Ground-state bootstrap of a Kerr oscillator and one linear mode with one- and three-photon driving

Bosonic modes a and b have, with no cut-off on the number of quanta,
  H = a†²a² − a†a + 0.25(a†³ + a³) + b†b − 0.5(b† + b) + 0.5(a†b† + ab).
Bound its lowest eigenvalue E₀ on both sides.

Bounds, including derived ones, are rounded outwards (lower ones down, upper ones up). Widths, growth factors and percentages come from the printed numbers, and keep two significant digits.

Means are taken in a ground state, averaged over complex conjugation, so they are real. The equations of motion are
  [a, H] = 2a†a² + 0.75a†² − a + 0.5b†
  [b, H] = 0.5a† + b − 0.5
Stationarity, ⟨[O, H]⟩ = 0, gives
  O = a: 2⟨a†a²⟩ + 0.75⟨a²⟩ − ⟨a⟩ + 0.5⟨b⟩ = 0
  O = b: 0.5⟨a⟩ + ⟨b⟩ − 0.5 = 0
  O = a²: 4⟨a†a³⟩ + 1.5⟨a†a²⟩ + ⟨b†a⟩ + 1.5⟨a⟩ = 0
  O = a†b: −2⟨a†b†a²⟩ − 0.75⟨a²b⟩ + 0.5⟨a²⟩ + 2⟨b†a⟩ − 0.5⟨b²⟩ − 0.5⟨a⟩ = 0
  O = ab: 2⟨a†a²b⟩ + 0.75⟨b†a²⟩ + 0.5⟨a†a⟩ + 0.5⟨b†b⟩ − 0.5⟨a⟩ + 0.5 = 0
No operator lowers the ground energy, so ⟨O†[H, O]⟩ ≥ 0:
  O = a: −2⟨a†²a²⟩ − 0.75⟨a³⟩ + ⟨a†a⟩ − 0.5⟨ab⟩ ≥ 0
  O = a†: 2⟨a†²a²⟩ + 0.75⟨a³⟩ + 3⟨a†a⟩ + 0.5⟨ab⟩ − 1 ≥ 0
  O = b: −0.5⟨ab⟩ − ⟨b†b⟩ + 0.5⟨b⟩ ≥ 0
  O = b†: 0.5⟨ab⟩ + ⟨b†b⟩ − 0.5⟨b⟩ + 1 ≥ 0
  O = a†a: −2.25⟨a³⟩ − 0.5⟨ab⟩ ≥ 0
  O = a†b: 2⟨a†²b†a²b⟩ + 0.75⟨b†a³b⟩ − 0.5⟨a†a²b⟩ + 2⟨a†b†ab⟩ + 0.5⟨b†ab²⟩ + 0.5⟨a†ab⟩ − ⟨ab⟩ − 2⟨b†b⟩ + 0.5⟨b⟩ ≥ 0

For a short certificate, H equals −2.5 + v†Gv, where the positive pivots of G's Gaussian elimination show that it is a sum of squares:
  v = (a², b, a†a, b†, a, a†, 1), G = [0.3973, 0, 0, 0, 0.06636, 0.25, −0.0244; 0, 0.93109, 0.1864, 0, 0.0227, 0.4208, −0.7861; 0, 0.1864, 0.6027, −0.1864, −0.21936, 0.153, −1.034; 0, 0, −0.1864, 0.06891, 0.0792, −0.0227, 0.2861; 0.06636, 0.0227, −0.21936, 0.0792, 0.1073, 0.0244, 0.3234; 0.25, 0.4208, 0.153, −0.0227, 0.0244, 0.358, −0.4764; −0.0244, −0.7861, −1.034, 0.2861, 0.3234, −0.4764, 2.07309], pivots ≈ 0.40, 0.93, 0.57, 0.0075, 0.0031, 0.0021, 0.046
So E₀ ≥ −2.5. With squares only, the optimum has ⟨(a†a − 1)(a†a − 2)⟩ = −0.16, which no whole number of quanta allows. Imposing (a†a − 1)(a†a − 2) ≥ 0 and (a†a − 2)(a†a − 3) ≥ 0, chosen near the mean number of quanta that diagonalization gives, closes 7.2% of its distance from the best upper bound found below.

By themselves, squares O†O with O above weight 2 add nothing, since their leading terms can't cancel. They count in the rows that impose both ⟨O†O⟩ ≥ 0 and ⟨O†[H, O]⟩ ≥ 0, which do not use the products. The weights are 1 for a and 2 for b. The table has the least and greatest ⟨H⟩ that the constraints allow, for all O up to a weight, from exactly checked semidefinite duals. The width between them is relative to 0.399, the best upper bound's gain over the best coherent state, whose energy is about −1.518.

constraints | free moments | lower | upper | width | seconds
squares only | 16 | −2.391 | none | — | 0.01
squares and such products | 16 | −2.357 | none | — | 0.02
both, weight 2 | 14 | −2.391 | −0.656 | 4.3 | 0.03
both, weight 3 | 33 | −2.034 | −0.866 | 2.9 | 0.3
both, weight 4 | 60 | −1.91685 | −1.900 | 0.042 | 0.6
both, weight 5 | 102 | −1.91666405 | −1.916647 | 4.3×10⁻⁵ | 4
both, weight 6 | 154 | −1.916663515 | −1.916663513 | 5.0×10⁻⁹ | 28

A trial state with 30 oscillator states a mode gives E₀ ≤ −1.916663514. With constraints left out at weight 5, each bound's distance from the opposite end of the best interval, [−1.916663515, −1.916663514], grows by the factor in brackets:

restriction | lower | upper
O above weight 2 only annihilates | −2.024 (×2.0×10⁵) | −0.723 (×72000)
O above weight 2 has at most one creation operator | −1.9182 (×2900) | −1.876 (×2500)
no O above weight 2 mixes modes | −1.9220 (×10000) | −1.533 (×23000)
⟨O†[H, O]⟩ ≥ 0 only to weight 4, stationarity kept | −1.9166696 (×11) | −1.91572 (×57)
⟨O†O⟩ only to weight 4 | −1.9166670 (×6.5) | −1.91650 (×9.9)

With ⟨H⟩ at most the trial state's energy, the constraints bound other means, beside uncertified values.

mean of | certified at weight 5 | an optimum with squares only
a†a | [1.26226, 1.26228] | 1.64
b†b | [0.87184, 0.87186] | 0.96
a†²a² | [0.84277, 0.84278] | 1.12
a† + a | [−1.59028, −1.59026] | −0.50
a†² + a² | [1.17027, 1.17029] | 0.21
a†b + b†a | [−1.40256, −1.40253] | −0.39
a†b† + ab | [−2.06238, −2.06236] | −2.72
a†b†ab | [1.34294, 1.34296] | not fixed

The best coherent state, rounded to a = −1.1 and b = 1, gives E₀ ≤ −1.511. On the Fock states |1, 0⟩, |1, 1⟩, |1, 2⟩, |2, 1⟩, |2, 2⟩,
  H = [−1, −0.5, 0, 0.5√2, 0; −0.5, 0, −0.5√2, 0, 1; 0, −0.5√2, 1, 0, 0; 0.5√2, 0, 0, 1, −0.5√2; 0, 1, 0, −0.5√2, 2],
and the vector (1, 0.55, 0.15, −0.34, −0.23) gives E₀ ≤ −1.518. The ratio ⟨a†²a²⟩/⟨a†a⟩² is in [0.5289, 0.5290], so the number distribution is narrower than Poisson's. The covariance of a†a and b†b is positive, in [0.24240, 0.24248].